The electron repulsion of HBS from energy bounds alone

HBS is linear, in the order H–B–S along z. It has B–H = 1.19 Å and B–S = 1.61 Å. Ĥ is the Coulomb Hamiltonian of 10 electrons (12 more are frozen) in 8 orbitals: 5σ² 6σ² 7σ² 2π⁴ of Hartree–Fock (RHF) in cc-pVDZ, and the span of their 3 most occupied MP2 natural virtuals. Its rounded integrals define a finite-basis problem, not the continuum one. Energies are in mEh, with totals counted from E(RHF) = −422.815 Eh. The Fock levels are 5σ −968 (71% on S), 6σ −656 (48% on B), 7σ −517 (71% on S), 2π −400 (75% on S), 3π 214 (71% on B) and 8σ 494 (51% on S). Percentages are uncertified weights of orbitals on atoms and, below, of vectors in excitations i → a of the RHF determinant (only the largest are listed).

ψ is the lowest of 328 ¹A₁ states (in C₂v), and A is the electron repulsion, Σ1/r_ij over pairs of the 10 active electrons (in Eh). Operators are projected on these states. Enclose ⟨A⟩ in ψ from the concavity of the lowest energy of Ĥ + λA, using a sharp floor under the second level and these trial states, found anew at each λ in fixed orbitals: configuration interaction truncated by excitation rank. Bounds are rounded outwards. Widths are taken from the printed bounds; other table entries, intermediate steps and diagnostics use unrounded values.

As exceptions, the worked example's bounds on ⟨A⟩, its δ, each λ* and ratios quoted in the text come from the printed numbers. The Ritz bound U is rounded up, and Temple's L down.

The RHF value is 15.8. A's spectrum lies between A₋ = 14.83 and A₊ = 19.58. With ψ as a trial state, the lowest ¹A₁ level of Ĥ + λ(A − 15.79) obeys E₀(λ) ≤ E₀(0) + λ(⟨A⟩ − 15.79). So ⟨A⟩ is enclosed by a Ritz bound U ≥ E₀(0) and Temple's L = E − σ²/(β − E) ≤ E₀(±λ), where E and σ are a trial state's mean energy and spread. β is the second level (at λ = 0, 96% 2π → 3π) rounded down, and is proved by an untimed Cholesky factorization after lifting the lowest state. λ is in mEh per Eh.

CISDT (127 functions) has U = −70.3. At λ = 500, L = −159.94 − 163.64²/(198 + 159.94) ≈ −234.8, so ⟨A⟩ ≥ 15.79 + (−234.8 + 70.3)/500 ≈ 15.46. At λ = −200, L = −54.25 − 60.705²/(234 + 54.25) ≈ −67.1, so ⟨A⟩ ≤ 15.79 + (−70.3 + 67.1)/200 ≈ 15.78.
λ | E | σ | β | L | ⟨A⟩
−1000 | −407.6 | 99.0 | −355 | −594.0 | ≤ 16.32
−500 | −65.0 | 26.4 | 213 | −67.6 | ≤ 15.79
−200 | −54.3 | 60.7 | 234 | −67.1 | ≤ 15.78
−100 | −60.4 | 74.4 | 235 | −79.2 | ≤ 15.88
−50 | −65.0 | 81.5 | 235 | −87.1 | ≤ 16.13
0 | −70.3 | 88.7 | 234 | −96.2 | –
100 | −83.3 | 103 | 231 | −117.3 | ≥ 15.32
200 | −99.1 | 118 | 225 | −142.2 | ≥ 15.43
500 | −159.9 | 164 | 198 | −234.8 | ≥ 15.46
1000 | −294.5 | 242 | 117 | −437.3 | ≥ 15.42
2000 | −641.2 | 411 | −523 | −2070.2 | ≥ 14.79

Summed over excited states, the uncertified curvature −E₀″(0) is χ = 2×0.217²/437 (75% 2π → 3π) + 2×0.136²/826 (72% 6σ → 8σ) + 2×0.0885²/984 (65% 6σ 7σ → 3π²) + … ≈ 0.000329. If the uncertainty δ = U − L(0) = 25.9 and χ stayed constant, ±λ would give a width of 2δ/λ + χλ, which is least, 0.26, at λ* = √(51.8/0.000329) ≈ 400. Of the actual 0.32, rounding aside, about 59% comes from the errors of L, 33% from curvature and the rest from the error of U. Upper bounds E cannot replace L: doing so at λ = ±20 would claim [15.6717, 15.6780], and miss the true 15.6649.

For each trial space, trying round λ in a range set by λ*, the excitation gap and A's spread, and with the width in units of 0.125, the distance from RHF's 15.790 to the uncertified true 15.665:
trial | dimension | ms each | δ | λ* | best λ tried | lower | upper | width
RHF | 1 | <0.1 | 430 | 1600 | ±500 | A₋ | 16.3 | 12
CISD | 44 | 0.3 | 35 | 460 | ±500 | 15.41 | 15.81 | 3.2
CISDT | 127 | 0.7 | 26 | 400 | 500, −200 | 15.46 | 15.78 | 2.6
CISDTQ | 251 | 2 | 1.3 | 89 | ±100 | 15.633 | 15.694 | 0.49
CISDTQ5 | 309 | 4 | 0.32 | 44 | ±50 | 15.649 | 15.679 | 0.24

From CISDT to CISDTQ5, δ shrinks 81-fold and the width 11-fold. The RHF value, 15.7896, is first excluded by CISDT, and CISDTQ5 proves that correlation in this space lowers ⟨A⟩ by 0.110 to 0.141 Eh.

Varying B–S, with new orbitals but λ kept near its best value above, CISDTQ5 gives:
B–S | RHF value | β − U | δ | λ | lower | upper
1.40 Å | 16.51 | 371 | 0.21 | ±50 | 16.390 | 16.413
1.61 Å | 15.79 | 308 | 0.32 | ±50 | 15.649 | 15.679
1.90 Å | 14.98 | 240 | 0.32 | ±20 | 14.796 | 14.845
2.20 Å | 14.33 | 210 | 0.22 | ±20 | 14.112 | 14.161
2.60 Å | 13.64 | 225 | 0.078 | ±20 | 13.478 | 13.516

So ⟨A⟩ falls at each step from 1.40 Å to 2.60 Å.